Matching powers in a factorization for a quartic potential in three dimensions

(a) A particle in three dimensions has H = −∇² + V with V = 9r⁴/4 + 9r³ + 9r² − 23r/4 (ħ²/2m = 1). E₀ is its lowest energy. Choose the factorization so as to cancel as much of V as possible. Does it give E₀ exactly?
(b) A particle in three dimensions has H = −∇² + V with V = 9r⁴/4 + 9r³ + 9r² − 47r/4 (ħ²/2m = 1). E₀ is its lowest energy with angular momentum ℓ = 2. The rest is as in (a).
(c) A particle in three dimensions has H = −∇² + V with V = 9r⁴/4 + 9r³ + 9r² − 59r/4 (ħ²/2m = 1). E₀ is its lowest energy with angular momentum ℓ = 3. The rest is as in (a).

Bounds are rounded outwards (lower ones down, upper ones up). Gaps and percentages come from the rounded numbers as printed.

(a) The ground state has no node, so work among radial states. Here ∇²ψ = ψ″ + 2ψ′/r, with weight r².

For real W(r), integrating ‖ψ′ + Wψ‖² by parts gives H = A†A + U, with A = d/dr + W and U = V + div W − W², where div W = W′ + 2W/r (it is enough to treat ψ that vanish near r = 0). As A†A ≥ 0, E₀ ≥ inf U, and a number lies under U if the difference can be written with no negative term. Take W = ar² + br, and cancel the coefficients in U of
  r⁴: 9/4 − a² = 0, take a = 3/2
  r³: 9 − 2ab = 9 − 3b = 0, so b = 3

With W = 3r²/2 + 3r,
  div W = 6r + 9 and W² = 9r⁴/4 + 9r³ + 9r²
  U = r/4 + 9
  U − 9 = r/4 ≥ 0
so E₀ ≥ 9, though not with equality, as U isn't constant.

It pays to cancel less. For W = 29r²/20 + 61r/20,
  div W = 29r/5 + 183/20 and W² = 841r⁴/400 + 1769r³/200 + 3721r²/400
  U = 59r⁴/400 + 31r³/200 − 121r²/400 + r/20 + 183/20
  U − 228/25 = (r − 2/3)²(59r²/400 + 211r/600 + 73/1440) + (361/7200)(r − 22/57)² ≥ 0
so E₀ ≥ 228/25 = 9.12.

Upper bound. The mean energy of any trial state is at least E₀. The state ψ = e^(−a²r²/2) has ⟨rⁿ⁺²⟩/⟨rⁿ⟩ = (n + 3)/(2a²) and ⟨r⟩ = 2/(√π·a), and kinetic energy 3a²/2. So ⟨H⟩ = 3a²/2 + 135/(16a⁴) + 36/(√π·a³) + 27/(2a²) − 23/(2√π·a), which has a minimum near a = 2.04, and a = 2 gives E₀ ≤ 6 + 135/256 + 9/(2√π) + 27/8 − 23/(4√π) < 9.198.

So 9.120 ≤ E₀ ≤ 9.198, a gap of 0.79% of the zero-point energy (9.87). Numerically (uncertified) E₀ ≈ 9.1401. On the same scale the lower bounds 9.000 and 9.120 miss it by 1.4% and 0.20%, and the upper by 0.59%.

(b) Writing ψ = r²Yf(r), with Y a spherical harmonic, makes f a radial function in 7 dimensions, with ∇²f = f″ + 6f′/r and weight r⁶.

For real W(r), integrating ‖f′ + Wf‖² by parts gives H = A†A + U, with A = d/dr + W and U = V + div W − W², where div W = W′ + 6W/r (it is enough to treat f that vanish near r = 0). Take W = ar² + br, and cancel the coefficients in U of
  r⁴: 9/4 − a² = 0, take a = 3/2
  r³: 9 − 2ab = 9 − 3b = 0, so b = 3

With W = 3r²/2 + 3r,
  div W = 12r + 21 and W² = 9r⁴/4 + 9r³ + 9r²
  U = r/4 + 21
  U − 21 = r/4 ≥ 0
so E₀ ≥ 21, though not with equality, as U isn't constant.

It pays to cancel less. For W = 37r²/25 + 303r/100,
  div W = 296r/25 + 2121/100 and W² = 1369r⁴/625 + 11211r³/1250 + 91809r²/10000
  U = 149r⁴/2500 + 39r³/1250 − 1809r²/10000 + 9r/100 + 2121/100
  U − 339/16 = (r − 1)²(149r²/2500 + 27r/200 + 9/400) + 77r³/5000 + 7r²/1000 ≥ 0
so E₀ ≥ 339/16 > 21.187.

Upper bound. The state f = e^(−a²r²/2) has ⟨rⁿ⁺²⟩/⟨rⁿ⟩ = (n + 7)/(2a²) and ⟨r⟩ = 16/(5√π·a), and kinetic energy 7a²/2. So ⟨H⟩ = 7a²/2 + 567/(16a⁴) + 576/(5√π·a³) + 63/(2a²) − 188/(5√π·a), which has a minimum near a = 2.12, and a = 21/10 gives E₀ ≤ 3087/200 + 625/343 + 12800/(1029√π) + 50/7 − 376/(21√π) < 21.317.

So 21.187 ≤ E₀ ≤ 21.317, a gap of 0.55% of the height above the bottom of the well (23.8). Numerically (uncertified) E₀ ≈ 21.2147. On the same scale the lower bounds 21.000 and 21.187 miss it by 0.90% and 0.12%, and the upper by 0.43%.

(c) Writing ψ = r³Yf(r), with Y a spherical harmonic, makes f a radial function in 9 dimensions, with ∇²f = f″ + 8f′/r and weight r⁸.

For real W(r), integrating ‖f′ + Wf‖² by parts gives H = A†A + U, with A = d/dr + W and U = V + div W − W², where div W = W′ + 8W/r (it is enough to treat f that vanish near r = 0). Take W = ar² + br, and cancel the coefficients in U of
  r⁴: 9/4 − a² = 0, take a = 3/2
  r³: 9 − 2ab = 9 − 3b = 0, so b = 3

With W = 3r²/2 + 3r,
  div W = 15r + 27 and W² = 9r⁴/4 + 9r³ + 9r²
  U = r/4 + 27
  U − 27 = r/4 ≥ 0
so E₀ ≥ 27, though not with equality, as U isn't constant.

It pays to cancel less. For W = 147r²/100 + 76r/25,
  div W = 147r/10 + 684/25 and W² = 21609r⁴/10000 + 5586r³/625 + 5776r²/625
  U = 891r⁴/10000 + 39r³/625 − 151r²/625 − r/20 + 684/25
  U − 136/5 = (r − 1)²(891r²/10000 + 1203r/5000 + 301/2000) + 13r/1250 + 19/2000 ≥ 0
so E₀ ≥ 136/5 = 27.2.

Upper bound. The state f = e^(−a²r²/2) has ⟨rⁿ⁺²⟩/⟨rⁿ⟩ = (n + 9)/(2a²) and ⟨r⟩ = 128/(35√π·a), and kinetic energy 9a²/2. So ⟨H⟩ = 9a²/2 + 891/(16a⁴) + 1152/(7√π·a³) + 81/(2a²) − 1888/(35√π·a), which has a minimum near a = 2.15, and a = 11/5 gives E₀ ≤ 1089/50 + 50625/21296 + 144000/(9317√π) + 2025/242 − 1888/(77√π) < 27.412.

So 27.200 ≤ E₀ ≤ 27.412, a gap of 0.68% of the height above the bottom of the well (31.1). Numerically (uncertified) E₀ ≈ 27.2415. On the same scale the lower bounds 27.000 and 27.200 miss it by 0.78% and 0.13%, and the upper by 0.55%.